Hydrogen in a hard sphere with a field gradient and a magnetic field

In atomic units and without spin, H = ½(p + A)² − 1/r − 0.1(2z² − x² − y²), with A = 0.2(−y, x, 0), in the continuum ball r < 3, with ψ = 0 at its wall. Enclose E, the lowest level with L_z = −2 and odd parity in z. Levels are counted within that sector.

Bounds are rounded outwards (lower ones and floors down, upper ones up). Gaps come from the printed numbers.

Split off U = −0.1(2z² − x² − y²) + 0.02(x² + y²), which is at least −1.8 in the ball. The rest, including 0.2L_z, separates, and local energies bound its first levels:
level | orbital | at least | with U = −1.8
1 | 4f | 1.803 | 0.003
2 | 6h | 3.998 | 2.198
3 | 5f | 5.005 | 3.205
4 | 8k | 6.709 | 4.909

Try f = r³(3 − r)Y(3, −2), where Y(ℓ, m) are normalized spherical harmonics with Condon–Shortley signs.
  (2z² − x² − y²)Y(3, −2) = r²[(2√11/11)Y(5, −2)], and ⟨r²⟩ = 135/26.
  (x² + y²)Y(3, −2) = r²[(2/3)Y(3, −2) − (2√11/33)Y(5, −2)], and ⟨r²⟩ = 135/26.
With ⟨½p²⟩ = 55/18 and ⟨1/r⟩ = 11/24, E ≤ 55/18 − 11/24 − 0.4 + 9/130 ≤ 2.267, and the variance is 5.004. Temple's bound E ≥ ⟨H⟩ − variance/(ρ − ⟨H⟩) needs a floor ρ under level 2 but above ⟨H⟩, and 2.198 is too low.

To raise it, replace U by sU − 1.8(1 − s), so that every level rises with s. A floor ρ for one level then stays valid at larger s. There, each negative root of (H − ρ)v = μ(H − ρ)²v in a basis gives a floor ρ + 1/μ for one of the levels below (Lehmann). With 56 polynomials, and each s chosen beforehand from their Ritz values:
s | floor used | new floors, from level 1 | seconds, given the matrices
0.9 | 4.909 for level 4 | 1.641, 3.705, 4.871 | 0.004
1 | 4.871 for level 3 | 1.819, 3.870 | 0.003
With ρ = 3.870 as the floor for level 2, the single function f gives about 2.2665 − 5.004/1.604, so E ≥ −0.9. Four orthogonal functions, each normalized, do better:
function | row of H | row of H² | coefficient
r³(3 − r)Y(3, −2) | 2.2665, 1.3795, −0.3486, 0 | 10.1410, 24.4180, −2.8070, −1.6339 | 100
r³(3 − r)(r − 9/4)Y(3, −2) | 1.3795, 6.5813, −0.1814, −0.2748 | 24.4180, 94.9713, −3.5550, −6.6905 | −25
r⁵(3 − r)Y(5, −2) | −0.3486, −0.1814, 4.8993, 2.7801 | −2.8070, −3.5550, 45.6008, 96.5368 | 11
r⁵(3 − r)(r − 39/16)Y(5, −2) | 0, −0.2748, 2.7801, 11.8369 | −1.6339, −6.6905, 96.5368, 332.3280 | −3
That mixture has ⟨H⟩ ≈ 19688.3033/10755 ≈ 1.8306, ⟨H²⟩ ≈ 36570.8975/10755 ≈ 3.4004 and variance 0.0493, so 1.806 ≤ E ≤ 1.831.

Lehmann's lower bound is Temple's for the best mixture. Here it and Ritz's upper bound use polynomials in r, x, y and z that vanish at the wall, and Δ ≈ 2.05 is the distance to level 2.
degree | functions | Lehmann from 2.198 | Lehmann from 3.870 | Ritz | gap/Δ | seconds, given the matrices
4 | 1 | no bound | −0.9 | 2.3 | 1.6 | 0.003
5 | 2 | 1.47 | 1.802 | 1.864 | 0.030 | 0.003
6 | 4 | 1.61 | 1.814 | 1.836 | 0.011 | 0.003
7 | 6 | 1.800 | 1.8189 | 1.8203 | 6.8e-4 | 0.003
8 | 9 | 1.8131 | 1.81932 | 1.81961 | 1.4e-4 | 0.005
10 | 16 | 1.819315 | 1.8193695 | 1.8193715 | 9.8e-7 | 0.004

The best function has ⟨2z² − x² − y²⟩ ≈ 0.804 (f has 0) and ⟨x² + y²⟩ ≈ 2.60 (f has 3.46), and its largest weights are 0.9801 on Y(3, −2), 0.0197 on Y(5, −2), 1.3e-4 on Y(7, −2) and 3.8e-7 on Y(9, −2) (uncertified).

Scaling the applied fields:
factor | steps in s | level 2's floor before | after | lower | upper
0.1 | 0 | 4.178 | 4.178 | 2.16387 | 2.16388
0.3 | 1 | 3.738 | 4.235 | 2.08554 | 2.08555
0.7 | 1 | 2.858 | 4.023 | 1.93249 | 1.93250
1 | 2 | 2.198 | 3.870 | 1.81936 | 1.81938
1.3 | 2 | 1.538 | 3.720 | 1.70618 | 1.70619